Closed-form bounds for a C₁₄H₁₄ non-Kekulé diradical with one hexagon in the Hubbard model

The molecule is C₁₄H₁₄, with the SMILES [CH2]C(=C)c1ccc(C(=C)C=C)cc1[CH2]. Its 14 carbons, numbered in that order, have one π orbital each, and the 14 bonds are 1–2–3, 4–5–6–7–8–9, 10–11, 12–13–14, 2–4, 4–13, 7–12 and 8–10. The Hamiltonian is H = −t Σ hᵢⱼ + U Σ nᵢ↑nᵢ↓, where hᵢⱼ = Σσ (c†ᵢσ cⱼσ + h.c.) hops along a bond. Here t = 1 and U = 2, so energies are in units of t.

We bracket E₀, the lowest energy of this finite lattice model with 14 π electrons, from the bond graph and its spectrum. Working figures are rounded, while bounds come from interval arithmetic.

Bounds are rounded outwards (lower ones down, upper ones up), and working figures to the nearest. Gaps and percentages come from the printed bounds.

The graph is bipartite, with the eight atoms 1, 3, 4, 6, 8, 11, 12 and 14 on one sublattice and six on the other, so by Lieb's theorem the ground state has spin 1. Its adjacency matrix A has two zero eigenvalues, and the others are ±x, where y = x² solves y⁶ − 14y⁵ + 72y⁴ − 171y³ + 194y² − 96y + 15 = 0. So x = 2.3411, 1.9472, 1.4673, 1.2210, 0.8966 and 0.5289. Dropping the repulsion gives E₀ ≥ −2Σx ≥ −16.805.

At half filling the repulsion equals Σ(nᵢ − 1)². Give each atom all of its repulsion and half of each hop. Its d neighbours act as one orbital with hopping √d/2, so that star's lowest energy is 0.5 − √(0.25 + d). With five of degree 1, four of degree 2 and five of degree 3, E₀ ≥ −5×0.6181 − 4×1.0000 − 5×1.3028 = −13.6045.

Langer and Mattis's bound splits H − 7 by spin, into two copies of Tσ + 0.5Σsᵢ(nᵢσ − ½), where Tσ is one spin's hopping and sᵢ = 2nᵢ,−σ − 1 = ±1 is conserved. With s the diagonal matrix of those signs, each is at least −½tr√(A² + 0.25 − 0.5(As + sA)). Changing sign on one sublattice reverses only the last term, so by concavity it can be dropped:
E₀ ≥ 7 − tr√(A² + 0.25) ≈ 7 − 2(2.3939 + 2.0104 + 1.5502 + 1.3194 + 1.0266 + 0.7278) − 2×0.5 = −12.0566, and the certified bound is E₀ ≥ −12.057.

Counting closed walks avoids the eigenvalues. From tr A² = 28, Jensen's inequality gives E₀ ≥ 7 − 14√(2 + 0.25) ≥ −14.000. The graph has 14 bonds, 19 two-bond paths, 23 three-bond paths, five three-armed stars and one 6-cycle, so tr A⁴ = 2×14 + 4×19 = 104 and tr A⁶ = 2×14 + 12×19 + 6×23 + 12×5 + 12×1 = 466. The Gauss rule with these moments of y = x² has nodes at the roots of 56y² − 301y + 186, 0.7123 and 4.6627, with weights 9.4365 and 4.5635. It can only overestimate √(y + 0.25), whose fourth derivative is negative, so E₀ ≥ −12.372, which recovers 84% of the 1.943 that Jensen lost.

For upper bounds, let the two spins fill the negative levels of −A with opposite staggered potentials ±Δ. At Δ = 0.5, with ω = √(x² + Δ²), each eigenvalue ±x contributes −x²/ω to the hopping energy and Δ/ω to the total staggered moment.

x | eigenvalues | ω | x²/ω | Δ/ω
2.3411 | 2 | 2.394 | 2.289 | 0.209
1.9472 | 2 | 2.010 | 1.886 | 0.249
1.4673 | 2 | 1.550 | 1.389 | 0.323
1.2210 | 2 | 1.319 | 1.130 | 0.379
0.8966 | 2 | 1.027 | 0.783 | 0.487
0.5289 | 2 | 0.728 | 0.384 | 0.687
0.0000 | 2 | 0.500 | 0.000 | 1.000

The hopping energy is −15.722, and the moment per atom is m = 0.4763. Each atom's double occupancy is (1 − mᵢ²)/4, and uneven moments only lower the total, so this spin-density wave's repulsion is at most 7(1 − m²) ≈ 5.412, and E₀ ≤ −10.310. A self-consistent unrestricted determinant reaches −10.494, with |n↑ − n↓| = 0.73 (14), 0.71 (1, 3), 0.55 (9), 0.47 (11), 0.36 (12), 0.31 (10), 0.30 (6), 0.29 (2, 4), 0.28 (8), 0.25 (5), 0.23 (13) and 0.22 (7) on the atoms in brackets.

A product of singlets puts the six-electron ground state on the hexagon {4, 5, 6, 7, 12, 13} (at most −5.4094) and the two-electron one on 2–3, 8–9 and 10–11 (1 − √5 = −1.2361 each), and leaves one electron on each of atoms 1 and 14. The other five bonds average to zero, so E₀ ≤ −9.117.

With the unrestricted determinant, −12.057 ≤ E₀ ≤ −10.494, a gap of 15% of that state's binding energy from separate atoms. Redoing the closed-form constructions at other U gives:

U | E₀ ≥ | ≤ spin-density wave | ≤ product of singlets | gap to the best of these
0.5 | −15.389 | −15.098 | −12.571 | 1.9%
1 | −14.137 | −13.419 | −11.285 | 5.4%
4 | −9.126 | −6.358 | −6.153 | 44%
8 | −5.910 | −3.409 | −3.464 | 71%
16 | −3.321 | −1.738 | −1.798 | 85%